Ground-state energy in 9 dimensions of jellium with the Riesz repulsion 1/r²

Identical classical particles lie in 9 dimensions at mean density 1, with the pair energy v(r) = 1/r². A uniform neutralizing background removes the k = 0 Fourier component. Bound e₀, the infimum of the energy per particle e over all periodic configurations, with any cell and any number of particles in it.

Bounds are rounded outwards (lower ones down, upper ones up). Gaps come from the printed bounds, and shares of the slack are rounded so that they add up.

The potential is a mixture of Gaussians, v = ∫ exp(−τr²) dμ with dμ = dτ. Each is positive and has a positive transform, so it contributes at least the larger of 0 and [(π/τ)^(9/2) − 1]/2, before the background is subtracted. So split v at τ = π into the narrow part s = exp(−πr²)/r² and the wide part w, with ŵ(k) = ∫₀^π (π/τ)^(9/2) exp(−π²k²/τ) dμ. Poisson summation gives
e = b + ½ Σ n s(r) + ½ Σ m ŵ(k),
where n is the mean number of partners at distance r, m ≥ 0 is the Bragg intensity at |k| > 0 (1 for each reciprocal vector of a lattice), and transforms use exp(−2πik·x). Both sums are nonnegative, as in Onsager's argument, so e₀ ≥ b = [−ŝ(0) − w(0)]/2 ≈ (−0.897598 − 3.141593)/2, which rounds down to −2.019596.

The lowest six of 8 crystals, with both sums taken over all shells and their tails bounded:
crystal | first two r (n) | ½ Σ n s | first two k (m) | ½ Σ m ŵ | e, at most
D₉⁺ | 1.414 (144), 1.5 (256) | 0.11699 | 1.414 (144), 1.5 (256) | 0.17190 | −1.73070
A₉⁺⁵ | 1.331 (90), 1.488 (90) | 0.13632 | 1.344 (90), 1.503 (252) | 0.20353 | −1.67974
A₉⁺² | 1.344 (90), 1.503 (252) | 0.13446 | 1.331 (90), 1.488 (90) | 0.20820 | −1.67693
D₉* | 1.08 (18), 1.527 (144) | 0.24521 | 1.309 (144), 1.852 (2034) | 0.31651 | −1.45787
D₉ | 1.309 (144), 1.852 (2034) | 0.19859 | 1.08 (18), 1.527 (144) | 0.46005 | −1.36095
A₉* | 1.078 (20), 1.438 (90) | 0.276625 | 1.244 (90), 1.76 (1260) | 0.394201 | −1.34876

The sums can't both be small. For any radial Schwartz function g, Σ n g(r) − Σ m ĝ(k) = ĝ(0) − g(0), so g ≤ s and ĝ ≥ −ŵ give Cohn and Kumar's bound e₀ ≥ b + [ĝ(0) − g(0)]/2. One shell, the same in r and k, satisfies this identity for every cubic in x = πr² times e⁻ˣ if 8x² − 78x + 143 = 0 and n = m = eˣ/((4/9)x − 1). The larger root is x = 7.302, so r = 1.5246 and n = 660.6. A cubic can thus gain at most (660.6/2)(0.0002900 + 0.0004111), which rounds up to 0.232. With x = πr² and y = πk², the transform takes x, x², x³ times e⁻ˣ to 4.5 − y, 24.75 − 11y + y², 160.875 − 107.25y + 19.5y² − y³ times e⁻ʸ. So
g = (−0.358 − 0.00955x + 0.055x² − 0.00534x³) e⁻ˣ has
ĝ = (0.1012025 − 0.022735y − 0.04913y² + 0.00534y³) e⁻ʸ.
Interval arithmetic proves both inequalities for this pair, which gains 0.22960125: e₀ ≥ −1.790.

Optimized polynomials, verified in the same way. Gaps are relative to the correlation energy, 1.731, by which the upper bound undercuts the 0 of uncorrelated particles. The shells (uncertified) are the first with a weight over 0.001 in the relaxed optimum, the cheapest n, m ≥ 0 that obey Poisson's formula to that degree. No configuration need have them.
degree | r (n) | k (m) | lower bound | gap | seconds
3 | 1.525 (661) | 1.525 (661) | −1.7881 | 3.3% | 0.07
7 | 1.474 (437), 2.114 (7732) | 1.474 (437), 2.114 (7732) | −1.7494 | 1.1% | 0.09
11 | 1.464 (402), 2.053 (5143) | 1.464 (402), 2.053 (5143) | −1.7419 | 0.65% | 0.1
19 | 1.461 (391), 2.032 (4417) | 1.461 (391), 2.032 (4417) | −1.73960 | 0.51% | 0.2
31 | 1.46 (390), 2.03 (4348) | 1.46 (390), 2.03 (4348) | −1.73942 | 0.50% | 0.3
So −1.73942 ≤ e₀ ≤ −1.73070.

On the D₉⁺ crystal, the slack n (s − g)/2 or m (ŵ + ĝ)/2 of the last g is shared as 25.9% at r = 1.414, 16.2% at r = 1.5, 1.7% at r = 2, 31.7% at k = 1.414, 19.2% at k = 1.5, 1.7% at k = 2 and 3.6% farther out.

With the g of degree 31, Σ n (s − g) is at most twice the gap of 0.00872 in any configuration at least as good as the best crystal here. For r ≤ 1.15, s − g ≥ 0.0082, so a particle averages at most 2.2 partners there, where an ideal gas has 12.